Enclosing the natural occupation numbers of HNS

HNS lies in the yz plane, with z pointing from N to S and H on the +y side. It has N–H = 1.04 Å, N–S = 1.58 Å and ∠HNS = 109°. Ĥ is the Coulomb Hamiltonian of 12 electrons (12 more are frozen) in 9 orbitals: 6a′² 7a′² 8a′² 9a′² 2a″² 10a′² of Hartree–Fock (RHF) in cc-pVDZ, and the 3 virtual combinations closest to the STO-3G space. Its rounded integrals define a finite-basis problem, not the continuum one. Energies are in mEh, with totals counted from E(RHF) = −452.482 Eh. The Fock levels are 6a′ −1221 (60% on N), 7a′ −855 (54% on S), 8a′ −630 (49% on N), 9a′ −531 (61% on N), 2a″ −464 (51% on S), 10a′ −348 (80% on S), 3a″ 95 (51% on N), 11a′ 449 (54% on S) and 12a′ 550 (52% on H). Percentages are uncertified weights of orbitals on atoms and, below, of vectors in excitations i → a of the RHF determinant (only the largest are listed).

ψ is the lowest of 1316 ¹A′ states (in Cs), and n₁ ≥ … ≥ n₉ are the eigenvalues of its spin-summed one-electron density matrix. Given sharp floors L under its energy and β under the next level, bound them from the energies E and occupations of trial states φ: the normalized Møller–Plesset wavefunctions through a given order. Bounds are rounded outwards. Widths are taken from the printed bounds; other table entries, intermediate steps and diagnostics use unrounded values.

As an exception, sums of occupations come from their rounded bounds. The margin (±) from Weyl's inequality is rounded up.

The second ¹A′ level (72% 10a′² → 3a″²), rounded down, is β = 116. A verified Cholesky factorization of Ĥ − β plus a rank-one term proves that only ψ lies below it (this step needs the whole matrix, and is not timed below). A converged Temple bound gives L ≈ −106.183. By Eckart, the angle between φ and ψ has sin²θ ≤ (E − L)/(β − L). Half of any orbital's occupation is a probability, sin²α, and no measurement separates two states by more than their angle, so α moves by at most θ. By min–max this holds for each n_k.

Order 2 lies 2.0669 above L, so θ ≤ arcsin √(2.0669/222.183) ≈ 0.09661. Its n₇ = 0.0829 has α = 0.2050, so ψ's lies between 2 sin²(0.2050 − θ) and 2 sin²(0.2050 + θ), in [0.023, 0.177]. Its n₆ = 1.9242 has α = 1.3748, so ψ's lies between 2 sin²(1.3748 − θ) and 2 sin²(1.3748 + θ), in [1.833, 1.981]. Weyl's inequality with the trace distance gives only n₇ = 0.0829 ± 0.193, which does not even prove it positive. The last column divides by the uncertified true n₇ = 0.107.
φ | dimension | ms to find φ | E − L | θ ≤ | true θ (uncertified) | n₆ of φ | of ψ | n₇ of φ | of ψ | width/n₇
RHF | 1 | <0.1 | 106 | 0.764 | 0.29 | 2 | [1.044, 2] | 0 | [0, 0.956] | 8.9
order 1 | 106 | 3 | 11.4 | 0.229 | 0.11 | 1.9476 | [1.709, 2] | 0.0575 | [0, 0.302] | 2.8
order 2 | 891 | 6 | 2.07 | 0.0967 | 0.050 | 1.9242 | [1.833, 1.981] | 0.0829 | [0.023, 0.177] | 1.4
order 3 | 1316 | 8 | 0.476 | 0.0463 | 0.026 | 1.9136 | [1.872, 1.948] | 0.0944 | [0.059, 0.138] | 0.74
order 4 | 1316 | 10 | 0.126 | 0.0238 | 0.014 | 1.9080 | [1.887, 1.927] | 0.1003 | [0.080, 0.123] | 0.40
order 6 | 1316 | 14 | 0.0120 | 0.00734 | 0.0054 | 1.9039 | [1.897, 1.911] | 0.1048 | [0.098, 0.112] | 0.13
order 8 | 1316 | 18 | 0.00195 | 0.00297 | 0.0026 | 1.9030 | [1.9004, 1.9055] | 0.1060 | [0.1033, 0.1087] | 0.050

With order 8's θ ≤ 0.00297:
occupation | φ's natural orbital | in φ | α | in ψ
n₁ | 49% 10a′ | 1.9983 | 1.5419 | [1.99797, 1.99866]
n₂ | 52% 6a′ | 1.9963 | 1.5279 | [1.9958, 1.9969]
n₃ | 42% 7a′ | 1.9913 | 1.5046 | [1.9904, 1.9921]
n₄ | 22% 6a′ | 1.9757 | 1.4603 | [1.9743, 1.9770]
n₅ | 46% 9a′ | 1.9683 | 1.4445 | [1.9667, 1.9698]
n₆ | 100% 2a″ | 1.9030 | 1.3487 | [1.9004, 1.9055]
n₇ | 100% 3a″ | 0.1060 | 0.2323 | [0.1033, 0.1087]
n₈ | 84% 11a′ | 0.0346 | 0.1319 | [0.0330, 0.0362]
n₉ | 84% 12a′ | 0.0266 | 0.1156 | [0.0252, 0.0280]

The weak occupations, from n₇ on, add up to [0.161, 0.173], while 12 less the others gives [0.160, 0.175]. Between 0.02 and 1.98, a common rule for choosing active orbitals, lie n₄ to n₉, and provably no others. Lowering L by 0.1 would widen n₇ to [0.087, 0.126], by 1 to [0.054, 0.174] and by 10 to [0.001, 0.365].

Varying N–H, with new orbitals, order 8 gives:
N–H | E − L | β − L | θ ≤ | n₆ of φ | of ψ | n₇ of φ | of ψ
0.90 Å | 0.00216 | 219 | 0.00315 | 1.9028 (2a″) | [1.9000, 1.9055] | 0.1062 (3a″) | [0.1034, 0.1091]
1.04 Å | 0.00195 | 222 | 0.00297 | 1.9030 (2a″) | [1.9004, 1.9055] | 0.1060 (3a″) | [0.1033, 0.1087]
1.20 Å | 0.00195 | 226 | 0.00295 | 1.9024 (2a″) | [1.8998, 1.9050] | 0.1064 (3a″) | [0.1038, 0.1091]
1.40 Å | 0.00433 | 235 | 0.00430 | 1.9012 (2a″) | [1.8974, 1.9049] | 0.1076 (3a″) | [0.1037, 0.1116]
1.70 Å | 0.0293 | 228 | 0.0114 | 1.8348 (10a′) | [1.822, 1.848] | 0.1817 (11a′) | [0.168, 0.195]